Ising model on the honeycomb lattice, with J₁, J₂, J₃, J₄, J₅ and J₆

The infinite honeycomb lattice consists of the integer points (x, y) with x − y not divisible by 3, with metric R² = x² + xy + y². Each site has a spin σ = ±1, and H = Σ J σᵢσⱼ, counting each pair once, with couplings labelled by symmetry class.

class | R² | example | pairs per site
1 | 1 | (1,0) to (0,1) | 3/2
2 | 3 | (2,0) to (0,1) | 3
3 | 4 | (−1,0) to (1,0) | 3/2
4 | 7 | (−2,0) to (0,1) | 3
5 | 9 | (−2,0) to (1,0) | 3
6 | 12 | (−2,0) to (0,2) | 3

Bound the ground-state energy per site, E₀, for (J₁, J₂, J₃, J₄, J₅, J₆) = (12, 1, 3, −2, −1, 3), (4, 2, 1, 4, 2, 1), (−5, −1, 1, 1, 2, −1) and (12, 4, 3, −1, 2, −2).

With spatial averages C = ⟨σᵢσⱼ⟩, the energy per site is E = (3/2)J₁C₁ + 3J₂C₂ + (3/2)J₃C₃ + 3J₄C₄ + 3J₅C₅ + 3J₆C₆. An inequality that holds in every state of a small cluster can be averaged over all the cluster's symmetry images. That makes it a linear constraint on these moments in any configuration, periodic or not. Below, a, b, c, … are the values on a cluster's sites, in order, and brackets give the classes of their pairs. Each step adds a constraint that the last optimum violates, and minimizes E again. The steps were picked from a wider search, with the final certificate known.

For (12, 1, 3, −2, −1, 3), E = 18C₁ + 3C₂ + (9/2)C₃ − 6C₄ − 3C₅ + 9C₆. Term by term, E ≥ −87/2 at the moments (C₁, C₂, C₃, C₄, C₅, C₆) = (−1, −1, −1, 1, 1, −1).
On the equilateral triangle a (2,−2), b (−2,0), c (0,2) [all pairs in class 6], ⟨(a+b+c)²⟩ = 3 + 6C₆ ≥ 1, as the sum is odd, so L₁ = 1 + 3C₆ ≥ 0. It was −2 at the last optimum; now linear programming gives E ≥ −75/2 at (−1, −1, −1, 1, 1, −1/3).
On the triangle a (1,0), b (2,0), c (0,1) [ab, ac in class 1; bc in 2], (a+b+c)² ≥ 1 gives L₂ = 1 + 2C₁ + C₂ ≥ 0. It was −2; now E ≥ −63/2 at (−1, 1, −1, 1, 1, −1/3).
On (0,−1), (1,0), (2,0) [bc in 1; ab in 2; ac in 4], (b+c−a)² ≥ 1 gives L₃ = 1 + C₁ − C₂ − C₄ ≥ 0. It was −2; now E ≥ −47/2 at (−1/3, −1/3, −1, 1, 1, −1/3).
On (−2,0), (1,0), (0,1) [bc in 1; ac in 4; ab in 5], (b+c−a)² ≥ 1 gives L₄ = 1 + C₁ − C₄ − C₅ ≥ 0. It was −4/3; now E ≥ −39/2 at (−1, 1, −1, −1, 1, −1/3).
On (−1,0), (1,0), (1,2) [ab, bc in 3; ac in 6], (a+b+c)² ≥ 1 gives L₅ = 1 + 2C₃ + C₆ ≥ 0. It was −4/3; now E ≥ −33/2 at (−1, 1, −1/3, −1, 1, −1/3).
On (0,−2), (1,0), (2,0) [bc in 1; ab in 4; ac in 6], (a+b+c)² ≥ 1 gives L₆ = 1 + C₁ + C₄ + C₆ ≥ 0. It was −4/3, but (−2/3, 1/3, −1/3, 0, 1/3, −1/3) still reaches −33/2.
On a (1,0), b (2,0), c (0,1), d (3,1), e (0,2) [ab, ac, ce in 1; ae, bc, bd in 2; be in 3; ad, de in 4; cd in 5], ⟨(a+b+c−d+e)²⟩ = 5 + 6C₁ + 2C₂ + 2C₃ − 4C₄ − 2C₅ ≥ 1, so L₇ = 2 + 3C₁ + C₂ + C₃ − 2C₄ − C₅ ≥ 0. It was −1/3; now E ≥ −31/2 at (−2/3, 1/3, −1/3, 0, 0, −1/3).
The certificate is E + 31/2 = 2L₁ + (9/4)L₂ + (9/4)L₃ + (3/4)L₅ + (9/4)L₆ + 3L₇, in which no term is negative. From above, a search of periodic cells suggests σ = −1 only where 7x − y ≡ 1, 2, 5, 7, 11, 16, 20, 22 mod 24 (16-site cell). Per cell 20 of 24, 16 of 48, 16 of 24, 24 of 48, 24 of 48 and 32 of 48 pairs are antiparallel, which matches the optimum, so E₀ = −31/2.
Relative to the ordering energy (a uniformly random configuration’s energy minus this one’s), 31/2, the gap went 181%, 142%, 103%, 52%, 26%, 6.5%, 6.5%, 0, and dropping one constraint reopens it to 26% (L₁), 8.3% (L₂), 19% (L₃), 6.5% (L₅), 6.5% (L₆) or 6.5% (L₇). As C₅ = (1/4)L₁ + (7/4)L₂ + (3/4)L₃ + (1/2)L₅ − (5/4)L₆ − L₇, any configuration within ε of E₀ has −(5/9)ε ≤ C₅ ≤ (7/9)ε.

For (4, 2, 1, 4, 2, 1), E = 6C₁ + 6C₂ + (3/2)C₃ + 12C₄ + 6C₅ + 3C₆. With L₁ to L₇, E ≥ −99/4 at (0, −1, −1/2, −1, −1, 0).
On (1,0), (3,1), (0,2) [ac in 2; ab, bc in 4], (a+b+c)² ≥ 1 gives L₈ = 1 + C₂ + 2C₄ ≥ 0. It was −2; now E ≥ −33/2 at (−1, 1, −1, −1, −1, 1).
On (0,1), (3,1), (0,4) [all pairs in class 5], (a+b+c)² ≥ 1 gives L₉ = 1 + 3C₅ ≥ 0. It was −2; now E ≥ −25/2 at (−1, 1, −1, −1, −1/3, 1).
On (−1,0), (1,0), (2,0) [bc in 1; ab in 3; ac in 5], (a+b+c)² ≥ 1 gives L₁₀ = 1 + C₁ + C₃ + C₅ ≥ 0. It was −4/3; now E ≥ −23/2 at (−1/3, −1/3, −1/3, −1/3, −1/3, −1/3).
On a (1,−1), b (−2,0), c (1,0), d (0,1), e (0,2) [ac, cd, de in 1; ad, ce in 2; ab, ae, bd in 4; bc in 5; be in 6], ⟨(a+b+c+d+e)²⟩ = 5 + 6C₁ + 4C₂ + 6C₄ + 2C₅ + 2C₆ ≥ 1, so L₁₁ = 2 + 3C₁ + 2C₂ + 3C₄ + C₅ + C₆ ≥ 0. It was −4/3; now E ≥ −39/4 at (−1/6, 2/3, −1/2, −5/6, −1/3, 0).
On (1,−1), (−2,0), (0,2) [ab, ac in 4; bc in 6], (a+b+c)² ≥ 1 gives L₁₂ = 1 + 2C₄ + C₆ ≥ 0. It was −2/3; now E ≥ −55/6 at (−1/9, 1/9, −5/9, −5/9, −1/3, 1/9).
On a (1,0), b (2,0), c (0,1), d (3,1), e (1,3) [ab, ac in 1; bc, bd in 2; de in 3; ad, be, ce in 4; ae, cd in 5], ⟨(a+b+c+d+e)²⟩ = 5 + 4C₁ + 4C₂ + 2C₃ + 6C₄ + 4C₅ ≥ 1, so L₁₃ = 2 + 2C₁ + 2C₂ + C₃ + 3C₄ + 2C₅ ≥ 0. It was −8/9; now E ≥ −49/6 at (1/9, −1/3, 1/9, −1/3, −1/3, −1/3).
On a (2,−2), b (−2,0), c (−1,0), d (0,1), e (0,2) [bc, de in 1; cd in 2; ac, ad, bd, ce in 4; ab, ae, be in 6], ⟨(a+b+c+d+e)²⟩ = 5 + 4C₁ + 2C₂ + 8C₄ + 6C₆ ≥ 1, so L₁₄ = 2 + 2C₁ + C₂ + 4C₄ + 3C₆ ≥ 0. It was −4/9; now E ≥ −47/6 at (−1/9, 1/9, 1/3, −5/9, −1/3, 1/9).
The certificate is E + 47/6 = (5/4)L₈ + (5/6)L₉ + (1/2)L₁₁ + (1/4)L₁₂ + (3/2)L₁₃ + (3/4)L₁₄. Take σ = −1 only at (0,−1), (1,−1), (−1,0), (1,0), (4,0), (−1,1), (0,1), (2,1), (0,5), with periods (3,3), (−3,6) (18-site 3×3 cell). Per cell 15 of 27, 24 of 54, 9 of 27, 42 of 54, 36 of 54 and 24 of 54 pairs are antiparallel, which matches the optimum, so E₀ = −47/6.
Relative to the ordering energy, 47/6, the gap went 216%, 111%, 60%, 47%, 24%, 17%, 4.3%, 0, and dropping one constraint reopens it to 14% (L₈), 21% (L₉), 4.3% (L₁₁), 1.2% (L₁₂), 17% (L₁₃) or 4.3% (L₁₄). For general couplings the multipliers are (16J₂ + 4J₆ − 5J₁ − 3J₃ − 2J₄)/4 on L₈, (4J₂ + 6J₅ + 4J₆ − 2J₁ − 3J₃ − 2J₄)/6 on L₉, (2J₁ − 4J₂ − 3J₃ + 2J₄ − 4J₆)/2 on L₁₁, (5J₁ − 28J₂ − 3J₃ + 14J₄ − 16J₆)/4 on L₁₂, 3J₃/2 on L₁₃ and (12J₂ + 3J₃ + 12J₆ − 3J₁ − 6J₄)/4 on L₁₄. Varying J₃ alone, the proof holds for 0 ≤ J₃ ≤ 4/3.

For (−5, −1, 1, 1, 2, −1), E = −(15/2)C₁ − 3C₂ + (3/2)C₃ + 3C₄ + 6C₅ − 3C₆. With L₁ to L₁₄, E ≥ −20 at (1, 1, −1, −1, −1/3, 1).
On the sites of L₆, (a+b−c)² ≥ 1 gives L₁₅ = 1 − C₁ + C₄ − C₆ ≥ 0. It was −2; now E ≥ −14 at (1, 1, −1, 1, −1/3, 1).
On (−1,0), (1,0), (0,1) [bc in 1; ac in 2; ab in 3], (a+b−c)² ≥ 1 gives L₁₆ = 1 − C₁ − C₂ + C₃ ≥ 0. It was −2; now E ≥ −11 at (1, 1, 1, −1/3, −1/3, −1/3).
On the sites of L₁₀, (a−b+c)² ≥ 1 gives L₁₇ = 1 − C₁ − C₃ + C₅ ≥ 0. It was −4/3; now E ≥ −9 at (1, −1/3, −1/3, −1/3, −1/3, −1/3).
On the sites of L₂, (b+c−a)² ≥ 1 gives L₁₈ = 1 − 2C₁ + C₂ ≥ 0. It was −4/3, but (2/3, 1/3, 0, −4/9, −1/3, −1/9) still reaches −9.
On a (0,−1), b (1,0), c (2,0), d (2,1), e (0,2) [bc, cd in 1; ab, bd, be, de in 2; ce in 3; ac in 4; ae in 5; ad in 6], ⟨(a−b+c−d+e)²⟩ = 5 − 4C₁ − 4C₂ + 2C₃ + 2C₄ + 2C₅ − 2C₆ ≥ 1, so L₁₉ = 2 − 2C₁ − 2C₂ + C₃ + C₄ + C₅ − C₆ ≥ 0. It was −2/3; now E ≥ −23/3 at (5/9, 1/9, 1/9, −13/27, −1/3, −1/27).
The certificate is E + 23/3 = (7/6)L₉ + L₁₅ + (1/2)L₁₇ + L₁₈ + 2L₁₉. Take σ = +1 only at (0,−1), (1,−1), (−1,0), (1,0), (−1,1), (0,1), with periods (3,3), (−3,6) (18-site 3×3 cell). Per cell 6 of 27, 24 of 54, 12 of 27, 36 of 54, 36 of 54 and 24 of 54 pairs are antiparallel, and the moments are (5/9, 1/9, 1/9, −1/3, −1/3, 1/9), so E₀ = −23/3.
Relative to the ordering energy, 23/3, the gap went 161%, 83%, 43%, 17%, 17%, 0, and dropping one constraint reopens it to 30% (L₉), 11% (L₁₅), 7.0% (L₁₇), 17% (L₁₈) or 17% (L₁₉). The simpler choice of σ = −1 only where x − y ≡ 1, 2 mod 6 (4-site cell) has moments (1/3, −1/3, −1, 1/3, −1/3, 1), so the certificate's nonzero term is L₁₇ = 4/3, and it lies (1/2)·(4/3) = 2/3 above the lower bound.

For (12, 4, 3, −1, 2, −2), E = 18C₁ + 12C₂ + (9/2)C₃ − 3C₄ + 6C₅ − 6C₆. With L₁ to L₁₉, E ≥ −118/5 at (0, −1, −8/15, 2/5, −1/3, 1).
On the sites of L₁₆, (a+b+c)² ≥ 1 gives L₂₀ = 1 + C₁ + C₂ + C₃ ≥ 0. It was −8/15; now E ≥ −22 at (0, −1, 0, 2/3, −1/3, 1).
On the sites of L₆, (b+c−a)² ≥ 1 gives L₂₁ = 1 + C₁ − C₄ − C₆ ≥ 0. It was −2/3; now E ≥ −58/3 at (0, −1, 0, 2/9, −1/3, 7/9).
On (2,0), (0,1), (1,2) [all pairs in class 2], (a+b+c)² ≥ 1 gives L₂₂ = 1 + 3C₂ ≥ 0. It was −2; now E ≥ −103/6 at (−1/3, −1/3, −1/3, 1/9, −1/3, 5/9).
On a (1,0), b (2,0), c (−1,1), d (0,1), e (2,1), f (0,2), g (1,2) [ab, ad, be, cd, df, eg, fg in 1; ac, ae, af, bd, bg, cf, dg, ef in 2; ag, bf, de in 3; bc, cg in 4; ce in 5], ⟨(a+b+c+d+e+f+g)²⟩ = 7 + 14C₁ + 16C₂ + 6C₃ + 4C₄ + 2C₅ ≥ 1, so L₂₃ = 3 + 7C₁ + 8C₂ + 3C₃ + 2C₄ + C₅ ≥ 0. It was −28/9; now E ≥ −389/30 at (−29/45, 13/45, −1/45, −1/5, −1/3, 5/9).
On a (0,−1), b (−2,0), c (1,0), d (−3,2), e (0,2) [ab, ac, bd, ce in 2; ad, ae, bc, de in 5; be, cd in 6], ⟨(a−b−c+d+e)²⟩ = 5 − 8C₂ + 8C₅ − 4C₆ ≥ 1, so L₂₄ = 1 − 2C₂ + 2C₅ − C₆ ≥ 0. It was −4/5; now E ≥ −77/6 at (−5/9, 1/9, −1/9, 1/3, −1/3, 1/9).
The certificate is E + 77/6 = (3/4)L₂ + (1/4)L₃ + (4/3)L₉ + (23/4)L₂₁ + (3/2)L₂₃ + (1/4)L₂₄. Take σ = −1 only at (0,−1), (1,0), (5,0), (0,1), (2,1), (5,1), (1,3), (0,5), (1,5), with periods (3,3), (−3,6) (18-site 3×3 cell). Per cell 21 of 27, 24 of 54, 15 of 27, 18 of 54, 36 of 54 and 24 of 54 pairs are antiparallel, which matches the optimum, so E₀ = −77/6.
Relative to the ordering energy, 77/6, the gap went 84%, 71%, 51%, 34%, 1.0%, 0, and dropping one constraint reopens it to 2.6% (L₂), 21% (L₉), 44% (L₂₁), 34% (L₂₃) or 1.0% (L₂₄). Dropping just L₃ costs nothing. For general couplings the multipliers are (3J₁ − 9J₃ + 6J₄)/4 on L₂, (J₁ − 4J₂ + 5J₃ − 6J₄ + 8J₆)/4 on L₃, (4J₂ + 6J₅ + 4J₆ − J₁ − 2J₃ − 6J₄)/6 on L₉, (4J₂ − J₁ − J₃ − 6J₄ − 8J₆)/4 on L₂₁, J₃/2 on L₂₃ and (J₁ − 4J₂ + J₃ + 6J₄ − 4J₆)/4 on L₂₄. Varying J₂ alone, the proof holds for 2 ≤ J₂ ≤ 17/4. Below 2 the structure is beaten by σ = −1 only where x − y ≡ 2 mod 3 (2-site cell), with moments (−1, 1, −1, −1, 1, 1). Above 17/4 it is beaten by σ = −1 only where x + y ≡ 0 mod 2 (4-site cell), with moments (−1/3, −1/3, 1, −1/3, −1/3, 1).

The searches whose results were kept took 0.9 s.